A few dressed operators in place of all of T1 and T2: 6 electrons in 6 orbitals of the triplet C=C([N])F with its C2–N bond stretched to 1.90 Å

The triplet C₂H₂FN (SMILES C=C([N])F, with its heavy atoms numbered from the left), with its C2–N bond stretched from 1.26 to 1.90 Å. It lies in the xy plane. Bond lengths in Å: C1–C2 1.40. We keep 6 electrons in 6 localized ROHF/6-31G* orbitals of the triplet, and freeze the other 24. Filled in the mean field: 1 = σ(C2–N), 2 = πz(C1–C2). Half filled: 3 = p(N), 4 = pz(N). Empty: 5 = σ*(C2–N), 6 = πz*(C1–C2).

H = Σ h_pq E_pq + ½ Σ (pq|rs)(E_pq E_rs − δ_qr E_ps), where E_pq = a_p†a_q + b_p†b_q, and a and b annihilate up and down electrons. Our bounds are for this finite model, defined by these rounded integrals, with h_pq = h_qp, (pq|rs) = (qp|rs) = (rs|pq) and all others zero. All energies are in millihartree.
h11 = −2772, h22 = −1934, h33 = −2533, h44 = −2518, h55 = −2355, h66 = −1697, h13 = 10, h15 = 143, h24 = −104, h26 = 255, h35 = 3, h46 = −60
(11|11) = 586, (11|22) = 327, (11|33) = 477, (11|44) = 474, (11|55) = 561, (11|66) = 351, (22|22) = 450, (22|33) = 218, (22|44) = 222, (22|55) = 330, (22|66) = 457, (33|33) = 704, (33|44) = 629, (33|55) = 498, (33|66) = 224, (44|44) = 695, (44|55) = 495, (44|66) = 228, (55|55) = 577, (55|66) = 357, (66|66) = 489
(12|12) = 15, (13|13) = 24, (14|14) = 23, (15|15) = 180, (16|16) = 20, (24|24) = 9, (25|25) = 12, (26|26) = 137, (34|34) = 35, (35|35) = 23, (45|45) = 23, (46|46) = 7, (56|56) = 20
(11|13) = 1, (11|15) = −1, (11|24) = 24, (11|26) = −95, (11|35) = −1, (11|46) = 18, (22|13) = −6, (22|15) = 85, (22|24) = −25, (22|26) = −6, (22|46) = −15, (33|13) = 1, (33|15) = −162, (33|24) = 42, (33|26) = −36, (33|35) = −2, (33|46) = 40, (44|15) = −160, (44|24) = 47, (44|26) = −35, (44|35) = −2, (44|46) = 45, (55|13) = 1, (55|15) = −14, (55|24) = 23, (55|26) = −98, (55|35) = −1, (55|46) = 24, (66|13) = −4, (66|15) = 102, (66|24) = −25, (66|26) = −16, (66|46) = −15
(12|14) = 7, (12|16) = −16, (12|25) = 12, (12|45) = −4, (12|56) = −16, (13|24) = 1, (13|26) = −3, (13|35) = −21, (13|46) = 1, (14|16) = −4, (14|25) = 1, (14|45) = −21, (14|56) = −6, (15|24) = −20, (15|26) = −47, (15|35) = 1, (15|46) = −17, (16|25) = −14, (16|56) = 19, (23|34) = 3, (24|26) = −13, (24|46) = 6, (25|45) = 1, (25|56) = −14, (26|35) = −1, (26|46) = −16, (34|36) = 3, (45|56) = 3

Can we bound the energy E of the lowest triplet to within 2 with a few well-chosen sums of cubic operators? The variational 2-RDM (two-electron reduced density matrix) lower bound, or bootstrap, is a semidefinite program. Its unknowns are the one- and two-body moments (expectation values), and it minimizes ⟨H⟩ under conditions that the true state meets. The moments that it finds, the minimizer, need not be those of any state. They can be taken real, and averaged over spin rotations and the changes of orbitals' signs that leave H unchanged. For an open shell, averaging over rotations makes the program smaller but the bound weaker. We start with the sum rules ⟨N⟩ = 6, ⟨E_pq N⟩ = 6⟨E_pq⟩ and ⟨S²⟩ = 2, and with ⟨O†O⟩ ≥ 0 for every O that removes two electrons (the P condition), adds two (Q) or moves one (G). The three-index conditions T1 and T2 are large, so we impose them only on a few chosen operators, such as eigenvectors of their matrices at the current minimizer. Each can give a separate inequality, or a row of a small matrix, which covers their combinations too. At each step we try further conditions, shortlist them by their results, and from that list keep the cheapest that meets the target, or else the cheapest that gains at least half as much as the best.

For orbital 1, say, α1 = a1†a1, β1 = b1†b1, α1′ = 1 − α1, n1 = E11, m1 = 2 − n1, q1 = n1 − 1, S1 is its spin, and z1, s1 and d1 project on zero, single and double occupation. A configuration lists the number of electrons in each orbital. The upper bound comes from a trial state, here the lowest triplet eigenvector, at −8906.38. Its main configurations, with their weights rounded down, are 221100 89.2%, 201102 3.9%, 021120 3.1%, 121110 1.8%, 111111 0.62%, 211101 0.34%. Numbers are computed in floating point unless they are called proved. Proved bounds are rounded outwards. Unproved energies and gains can be off by 1 in their last digit, as we round them so that they add up. Working uses the printed numbers, an expectation value given without working uses the unrounded moments, and a 0 may be a small number rounded.

Step 1. P, Q and G give −8920.31, which leaves a gap of 13.93. We show a few of the moments, rounded, in units of 10⁻³. We mostly pick ones that differ a lot from the trial state's, or that a test below depends on.
moment | meaning | trial state | minimizer
d5 | σ*(C2–N) doubly occupied | 34 | 51
m1n5 | holes in σ(C2–N) times electrons in σ*(C2–N) | 161 | 212
S2·S3 | spin correlation of πz(C1–C2) and p(N) | 1 | 22
S4·S6 | spin correlation of pz(N) and πz*(C1–C2) | −3 | −14
E51 | an electron from σ(C2–N) to σ*(C2–N) | −6 | 2
E51² | a pair from σ(C2–N) to σ*(C2–N) | −354 | −387
E31E53 | electrons from σ(C2–N) to p(N) and from p(N) to σ*(C2–N) | 164 | 222
Against the trial state, the minimizer changes the terms of H that move no electrons by +18.4. Among the others, it saves most on moving an electron from σ(C2–N) to σ*(C2–N) (−10.3), then a pair from σ(C2–N) to σ*(C2–N) (−5.9), then two electrons from σ(C2–N) and πz(C1–C2) to σ*(C2–N) and πz*(C1–C2) (−5.1).

Erdahl's T1 condition is ⟨O†O + OO†⟩ ≥ 0 for any sum O of products of three annihilators. The three-body terms cancel. T2 is like T1, but for products of a creator followed by two annihilators.
We count one eigenvector for each spin multiplet, and mark the quartets with a star. T1's lowest eigenvalues are −24, −22, −20, −14, −13, −13, −12. T2's lowest eigenvalues are −35, −31, −30, −27, −25, −23, −23. The lowest eigenvector of T2 begins 0.46 a5†b5a3 − 0.46 a1†a3b1 − 0.40 a2†a3b2 + 0.25 a1†b3a1 − 0.25 a5†a5b3. These terms carry 71% of its weight, and on their own give ⟨O†O + OO†⟩ = 61, so the small terms are what makes it negative.

To find the numbered tests, we scan thousands of simple three-index inequalities at the minimizer, and pick a few that it breaks, favouring short ones with a large estimated gain.

(1) This tests the amplitude for moving an electron from σ(C2–N) to σ*(C2–N) with the T2 operators u = a3†a1a5, v = b3†a1b1 and w = b3†a5b5, writing (u,v) for ⟨u†v + vu†⟩.
(u,u) = ⟨α1α3′α5 + α1′α3α5′⟩ = ⟨¼ m1 + ¼ n5 + ¼ m1q3 − ¼ m1n5 − ¼ q3n5 − ⅓ S1·S3 + ⅓ S1·S5 − ⅓ S3·S5⟩ = ¼(109) + ¼(111) + ¼(0) − ¼(212) − ¼(0) − ⅓(1) + ⅓(−3) − ⅓(1) ≈ 0.3
(v,v) = ⟨α1β1β3′ + α1′β1′β3⟩ = ⟨½ − ½ m1 − ½ q3 + z1 + ½ m1q3⟩ = 500 − ½(109) − ½(0) + 51 + ½(0) = 496.5
(w,w) = ⟨β3′α5β5 + β3α5′β5′⟩ = ⟨½ + ½ q3 − ½ n5 + d5 − ½ q3n5⟩ = 500 + ½(0) − ½(111) + 51 − ½(0) = 495.5
(u,v) = ⟨a5†b3†b1a3⟩ = ⟨⅙ E51 + ⅙ E51q3 + ⅓ E31E53⟩ = ⅙(2) + ⅙(0) + ⅓(222) ≈ 74
(u,w) = ⟨−a3†b5†b3a1⟩ = ⟨−⅙ E51 − ⅙ E51q3 − ⅓ E31E53⟩ = −⅙(2) − ⅙(0) − ⅓(222) ≈ −74
(v,w) = ⟨a5†b5†b1a1⟩ = ⟨½ E51²⟩ = ½(−387) = −193.5
For O = 10u − v + w, (O,O) = 100(0.3) + 496.5 + 495.5 − 20(74) + 20(−74) − 2(−193.5) = −1551, which is impossible. The trial state gives 274.

T2′ extends T2 by letting each of its two squares add its own single annihilators, on any of the same orbitals, to O. Three sets in braces give the orbitals for each of O's three factors. Eigenvectors halfway to the trial state are taken at the mean of its moments and the minimizer's.
A condition's cost is its number of Lagrange multipliers: one for an equation or inequality, and r(r + 1)/2 for each spin block with r rows, which makes 2034 for P, Q and G. Its gain is the rise in the bound when we add it and solve again.
To search for good orbitals for a type of condition, we estimate the gains of many choices, solve with up to three of the most promising, and list the best. Other candidates may just take the orbitals of a numbered test. In all we solve with 12 conditions, and list 11.
condition | cost | gain
lowest T1 eigenvector | 1 | 2.12
lowest T2 eigenvector | 1 | 0.53
5 lowest T1 eigenvectors as separate inequalities | 5 | 4.14
5 lowest T2 eigenvectors as separate inequalities | 5 | 4.37
(1) with any coefficients | 6 | 2.50
5 lowest T1 eigenvectors as one matrix | 15 | 4.26
5 lowest T1 eigenvectors halfway to the trial state as one matrix | 15 | 4.87
5 lowest T2 eigenvectors as one matrix | 15 | 4.50
5 lowest T2 eigenvectors halfway to the trial state as one matrix | 15 | 4.65
T1 on {1,5}{1,5}{3,4} | 39 | 4.51
T2′ on the commutators [H, a_p] | 171 | 0.00
We keep the 5 lowest T2 eigenvectors as separate inequalities, and the gap falls to 9.56.

Step 2. The unit is now 10⁻⁴.
moment | meaning | trial state | minimizer
d6 | πz*(C1–C2) doubly occupied | 435 | 496
S3·S5 | spin correlation of p(N) and σ*(C2–N) | −38 | −168
S3·S6 | spin correlation of p(N) and πz*(C1–C2) | −3 | 233
E51 | an electron from σ(C2–N) to σ*(C2–N) | −57 | 5
E51E62 | electrons from σ(C2–N) to σ*(C2–N) and from πz(C1–C2) to πz*(C1–C2) | 881 | 1345

T1's lowest eigenvalues are −235, −153, −129, −117, −114, −99, −90. T2's lowest eigenvalues are −353, −249, −224, −218, −209, −197, −193. The lowest eigenvector of T2 begins 0.75 a6†b6a3 − 0.39 a6†a6b3 + 0.36 b6†b6b3 − 0.22 a3†b3a3 + 0.17 a4†b4a3. These terms carry 92% of its weight, and on their own give ⟨O†O + OO†⟩ = −90.

(2) This tests the spins and occupations of p(N) and πz*(C1–C2) with the T2 operators u = E63a6 and v = n6a3.
(u,u) = ⟨n6 − d6 − 2 S3·S6⟩ = 1090 − 496 − 2(233) = 128
(v,v) = ⟨n6 + 2 d6⟩ = 1090 + 2(496) = 2082
(u,v) = ⟨−½ n6 − d6⟩ = −½(1090) − 496 = −1041
For O = 2u + v, (O,O) = 4(128) + 2082 + 4(−1041) = −1570, which is impossible. The trial state gives 384. Mixing in 1570/1954 ≈ 80% of the trial state would repair it, so alone it can close at most that much of the gap.

We solve with 12 conditions, and list 10.
condition | cost | gain
lowest T1 eigenvector | 1 | 0.19
lowest T2 eigenvector | 1 | 0.20
(2) alone | 1 | 0.17
5 lowest T1 eigenvectors as separate inequalities | 5 | 0.63
5 lowest T2 eigenvectors as separate inequalities | 5 | 1.03
5 lowest T1 eigenvectors as one matrix | 15 | 0.67
5 lowest T2 eigenvectors as one matrix | 15 | 1.09
10 lowest T1 eigenvectors as one matrix | 55 | 1.34
5 lowest T2 eigenvectors in one matrix with those kept | 55 | 1.42
T1 on {6}{2,6}{1,2,3,4} | 72 | 1.37
We keep the 5 lowest T2 eigenvectors as separate inequalities, and the gap falls to 8.53.

Step 3.
moment | meaning | trial state | minimizer
m2n6 | holes in πz(C1–C2) times electrons in πz*(C1–C2) | 1842 | 2038
S2·S5 | spin correlation of πz(C1–C2) and σ*(C2–N) | 2 | 73
S3·S5 | spin correlation of p(N) and σ*(C2–N) | −38 | −175
E51 | an electron from σ(C2–N) to σ*(C2–N) | −57 | 8
E62n6 | an electron from πz(C1–C2) to πz*(C1–C2), times electrons in πz*(C1–C2) | 28 | 7

T1's lowest eigenvalues are −183, −146, −135, −114, −100, −90, −81. T2's lowest eigenvalues are −239, −221, −208, −202, −185, −181, −173. The lowest eigenvector of T2 begins 0.47 a2†a3b2 + 0.32 a2†a5b2 − 0.26 a2†b3a2 − 0.26 a1†b3a3 + 0.21 b2†b3b2. These terms carry 50% of its weight, and on their own give ⟨O†O + OO†⟩ = −6.

(3) This tests the amplitude for moving an electron from πz(C1–C2) to πz*(C1–C2) with the T1 operators u = a2b2a6 and v = a2a6b6.
(u,u) = ⟨α2β2α6 + α2′β2′α6′⟩ = ⟨½ n6 + z2 − ½ m2n6⟩ = ½(1062) + 469 − ½(2038) = −19, which is already impossible
(v,v) = ⟨α2α6β6 + α2′α6′β6′⟩ = ⟨½ m2 + d6 − ½ m2n6⟩ = ½(1194) + 482 − ½(2038) = 60
(u,v) = ⟨b6†b2α2′ − b6†b2α6⟩ = ⟨−½ E62n6 + ½ E62m2⟩ = −½(7) + ½(54) = 23.5
For O = 2u − v, (O,O) = 4(−19) + 60 − 4(23.5) = −110, which is impossible. The trial state gives 27.9.

We solve with 13 conditions, and list 11.
condition | cost | gain
(3) with any coefficients | 3 | 0.19
5 lowest T1 eigenvectors as separate inequalities | 5 | 0.25
5 lowest T2 eigenvectors as separate inequalities | 5 | 0.25
5 lowest T1 eigenvectors as one matrix | 15 | 0.27
5 lowest T1 eigenvectors halfway to the trial state as one matrix | 15 | 0.39
5 lowest T2 eigenvectors as one matrix | 15 | 0.29
5 lowest T2 eigenvectors halfway to the trial state as one matrix | 15 | 0.40
T1 on {2}{2,6}{1,5,6} | 39 | 0.58
10 lowest T1 eigenvectors as one matrix | 55 | 0.86
5 lowest T2 eigenvectors in one matrix with those kept | 120 | 0.77
T2′ on the commutators [H, a_p] | 171 | 0.00
We keep T1 on {2}{2,6}{1,5,6}, and the gap falls to 7.95.

Step 4.
moment | meaning | trial state | minimizer
m1q3 | holes in σ(C2–N) times excess electrons in p(N) | 0 | −111
S2·S3 | spin correlation of πz(C1–C2) and p(N) | 6 | 69
S3·S5 | spin correlation of p(N) and σ*(C2–N) | −38 | −145
E51E62 | electrons from σ(C2–N) to σ*(C2–N) and from πz(C1–C2) to πz*(C1–C2) | 881 | 1282
E61E36 | electrons from σ(C2–N) to πz*(C1–C2) and from πz*(C1–C2) to p(N) | 2 | 119
Against the trial state, the minimizer changes the terms of H that move no electrons by +8.7. Among the others, it saves most on moving two electrons from σ(C2–N) and πz(C1–C2) to σ*(C2–N) and πz*(C1–C2) (−3.7), then an electron from σ(C2–N) to σ*(C2–N) (−3.6), then a pair from σ(C2–N) to σ*(C2–N) (−2.5).

T1's lowest eigenvalues are −149, −133, −116, −103, −90, −85, −76. T2's lowest eigenvalues are −200, −186, −180, −173, −164, −160, −154. The lowest eigenvector of T2 begins 0.43 a2†a3b2 − 0.34 b4†b5b2 − 0.24 a4†a5b2 − 0.23 a1†b3a3 + 0.23 b2†b3b2. These terms carry 46% of its weight, and on their own give ⟨O†O + OO†⟩ = 503.

(4) This tests the amplitude for moving an electron from σ(C2–N) to p(N) with the T2 operators u = b1†a3b3 and v = b6†b3a6.
(u,u) = ⟨β1′α3β3 + β1α3′β3′⟩ = ⟨½ − ½ q3 − ½ s3 + ½ m1q3⟩ = 5000 − ½(−1) − ½(9984) + ½(−111) = −47, which is already impossible
(v,v) = ⟨β3α6β6′ + β3′α6′β6⟩ = ⟨½ n6 − d6 − ⅔ S3·S6⟩ = ½(1064) − 476 − ⅔(57) = 18
(u,v) = ⟨a3†b6†b1a6⟩ = ⟨⅙ E31n6 + ⅓ E61E36⟩ = ⅙(−5) + ⅓(119) ≈ 39
For O = 3u − v, (O,O) = 9(−47) + 18 − 6(39) = −639, which is impossible. The trial state gives 64.

We solve with 12 conditions, and list 10.
condition | cost | gain
(4) with any coefficients | 3 | 0.04
5 lowest T1 eigenvectors as separate inequalities | 5 | 0.48
5 lowest T2 eigenvectors as separate inequalities | 5 | 0.36
5 lowest T1 eigenvectors as one matrix | 15 | 0.59
5 lowest T1 eigenvectors halfway to the trial state as one matrix | 15 | 0.68
5 lowest T2 eigenvectors as one matrix | 15 | 0.38
10 lowest T1 eigenvectors as one matrix | 46 | 0.75
10 lowest T2 eigenvectors as one matrix | 55 | 0.44
T1 on {2}{2,6}{1,3,4,6} | 72 | 0.50
5 lowest T2 eigenvectors in one matrix with those kept | 120 | 1.02
We keep the 5 lowest T1 eigenvectors halfway to the trial state as one matrix, and the gap falls to 7.27.

Step 5.
moment | meaning | trial state | minimizer
m1n5 | holes in σ(C2–N) times electrons in σ*(C2–N) | 1610 | 1740
S2·S3 | spin correlation of πz(C1–C2) and p(N) | 6 | 80
S4·S6 | spin correlation of pz(N) and πz*(C1–C2) | −25 | −80
E65² | a pair from σ*(C2–N) to πz*(C1–C2) | 61 | 215
E51E62 | electrons from σ(C2–N) to σ*(C2–N) and from πz(C1–C2) to πz*(C1–C2) | 881 | 1295

T1's lowest eigenvalues are −141, −139, −104, −96, −79, −71, −65. T2's lowest eigenvalues are −187, −186, −169, −159, −158, −145, −136.

(5) This tests the amplitude for moving a pair from σ*(C2–N) to πz*(C1–C2) with the T1 operators u = a1a5b5, v = a1a4b4 and w = a1a6b6.
(u,u) = ⟨α1α5β5 + α1′α5′β5′⟩ = ⟨½ m1 + d5 − ½ m1n5⟩ = ½(917) + 379 − ½(1740) = −32.5, which is already impossible
(v,v) = ⟨α1α4β4 + α1′α4′β4′⟩ = ⟨½ + ½ q4 − ½ s4 − ½ m1q4⟩ = 5000 + ½(2) − ½(9910) − ½(−65) = 78.5
(w,w) = ⟨α1α6β6 + α1′α6′β6′⟩ = ⟨½ m1 + d6 − ½ m1n6⟩ = ½(917) + 470 − ½(279) = 789
(u,v) = ⟨a5†b5†b4a4⟩ = ⟨½ E54²⟩ = ½(−54) = −27
(u,w) = ⟨a6†b6†b5a5⟩ = ⟨½ E65²⟩ = ½(215) = 107.5
(v,w) = ⟨a6†b6†b4a4⟩ = ⟨½ E64²⟩ = ½(28) = 14
For O = 7u + 2v − w, (O,O) = 49(−32.5) + 4(78.5) + 789 + 28(−27) − 14(107.5) − 4(14) = −2806.5, which is impossible. The trial state gives 516. So alone it can close at most 2806.5/3322.5 ≈ 84% of the gap.

We solve with 12 conditions, and list 10.
condition | cost | gain
lowest T2 eigenvector | 1 | 0.10
(5) alone | 1 | 0.13
5 lowest T1 eigenvectors as separate inequalities | 5 | 0.51
5 lowest T2 eigenvectors as separate inequalities | 5 | 0.20
5 lowest T1 eigenvectors as one matrix | 15 | 0.56
5 lowest T1 eigenvectors halfway to the trial state as one matrix | 15 | 0.72
5 lowest T2 eigenvectors as one matrix | 15 | 0.38
T2 on {2,6}†{5}{1,5} | 24 | 0.19
5 lowest T1 eigenvectors in one matrix with those kept | 55 | 0.74
5 lowest T2 eigenvectors in one matrix with those kept | 120 | 0.69
We keep the 5 lowest T1 eigenvectors as separate inequalities, and the gap falls to 6.76.

Step 6.
moment | meaning | trial state | minimizer
m2n6 | holes in πz(C1–C2) times electrons in πz*(C1–C2) | 1842 | 2017
m2q4 | holes in πz(C1–C2) times excess electrons in pz(N) | 34 | 145
S1·S3 | spin correlation of σ(C2–N) and p(N) | −49 | −134
S2·S4 | spin correlation of πz(C1–C2) and pz(N) | −14 | 85
E51E62 | electrons from σ(C2–N) to σ*(C2–N) and from πz(C1–C2) to πz*(C1–C2) | 881 | 1234

T1's lowest eigenvalues are −131, −121, −105, −93, −77, −72, −69. T2's lowest eigenvalues are −192, −183, −158, −150, −138, −129, −127. The lowest eigenvector of T2 begins 0.38 a2†a4b2 + 0.35 a1†a4b1 + 0.26 a5†b5a4 − 0.24 a2†b4a2 + 0.23 a4†b4a4. These terms carry 44% of its weight, and on their own give ⟨O†O + OO†⟩ = 274.

(6) This tests the amplitude for moving an electron from pz(N) to πz*(C1–C2) with the T1 operators u = a2a4b4, v = b2a4a6 and w = a2a6b6.
(u,u) = ⟨α2α4β4 + α2′α4′β4′⟩ = ⟨½ + ½ q4 − ½ s4 − ½ m2q4⟩ = −31, which is already impossible
(v,v) = ⟨β2α4α6 + β2′α4′α6′⟩ = ⟨¼ m2 + ¼ n6 − ¼ m2q4 − ¼ m2n6 + ¼ q4n6 − ⅓ S2·S4 − ⅓ S2·S6 + ⅓ S4·S6⟩ = −24, which is already impossible
(w,w) = ⟨α2α6β6 + α2′α6′β6′⟩ = ⟨½ m2 + d6 − ½ m2n6⟩ = 42
(u,v) = ⟨−a6†b2†b4a2⟩ = ⟨⅙ E64m2 − ⅓ E62E24⟩ = −21
(u,w) = ⟨a6†b6†b4a4⟩ = ⟨½ E64²⟩ = 8
(v,w) = ⟨a2†b6†b2a4⟩ = ⟨−⅙ E64m2 + ⅓ E62E24⟩ = 21
For O = 2u + 2v − w, (O,O) = 4(−31) + 4(−24) + 42 + 8(−21) − 4(8) − 4(21) = −462, which is impossible. The trial state gives 66.

We solve with 12 conditions, and list 10.
condition | cost | gain
lowest T1 eigenvector | 1 | 0.12
(6) alone | 1 | 0.08
5 lowest T1 eigenvectors as separate inequalities | 5 | 0.20
5 lowest T2 eigenvectors as separate inequalities | 5 | 0.23
5 lowest T1 eigenvectors as one matrix | 15 | 0.23
5 lowest T2 eigenvectors as one matrix | 15 | 0.34
5 lowest T2 eigenvectors halfway to the trial state as one matrix | 15 | 0.56
T2 on {2,4}†{1,5}{1,5} | 39 | 0.25
5 lowest T1 eigenvectors in one matrix with those kept | 120 | 0.66
5 lowest T2 eigenvectors in one matrix with those kept | 120 | 0.57
We keep the 5 lowest T2 eigenvectors halfway to the trial state as one matrix, and the gap falls to 6.20.

We stop here, at our limit of six steps.

These six additions cost 84, and fall short of the target. Leaving out each addition in turn would lose 2.67, 0.70, 0.98, 1.46, 0.92 and 0.56. For comparison, P, Q and G would leave 2.50 with all of T1 at a cost of 2695, or 0.62 with all of T2′ at a cost of 30201.

For the member of the multiplet with Sz = S, which S₊ annihilates, instead of the average over rotations, P, Q and G alone would cost 5772 and leave an energy gap of 4.51.

For the conditions that we kept, the Lagrange multipliers write H as a constant plus terms with nonnegative expectation values (a sum-of-squares certificate, too long to print). Rounding them and the trial state, checking in exact arithmetic and rounding the result outwards proves −8912.59 ≤ E ≤ −8906.38.
Evaluating the certificate in the trial state shows where the remaining gap is, rounded so as to add up: 0.66 in P, 0.31 in Q, 2.80 in G, 0.80 in step 1's addition, 0.46 in step 2's addition, 0.45 in T1 on {2}{2,6}{1,5,6}, 0.20 in step 4's addition, 0.41 in step 5's addition and 0.11 in step 6's addition.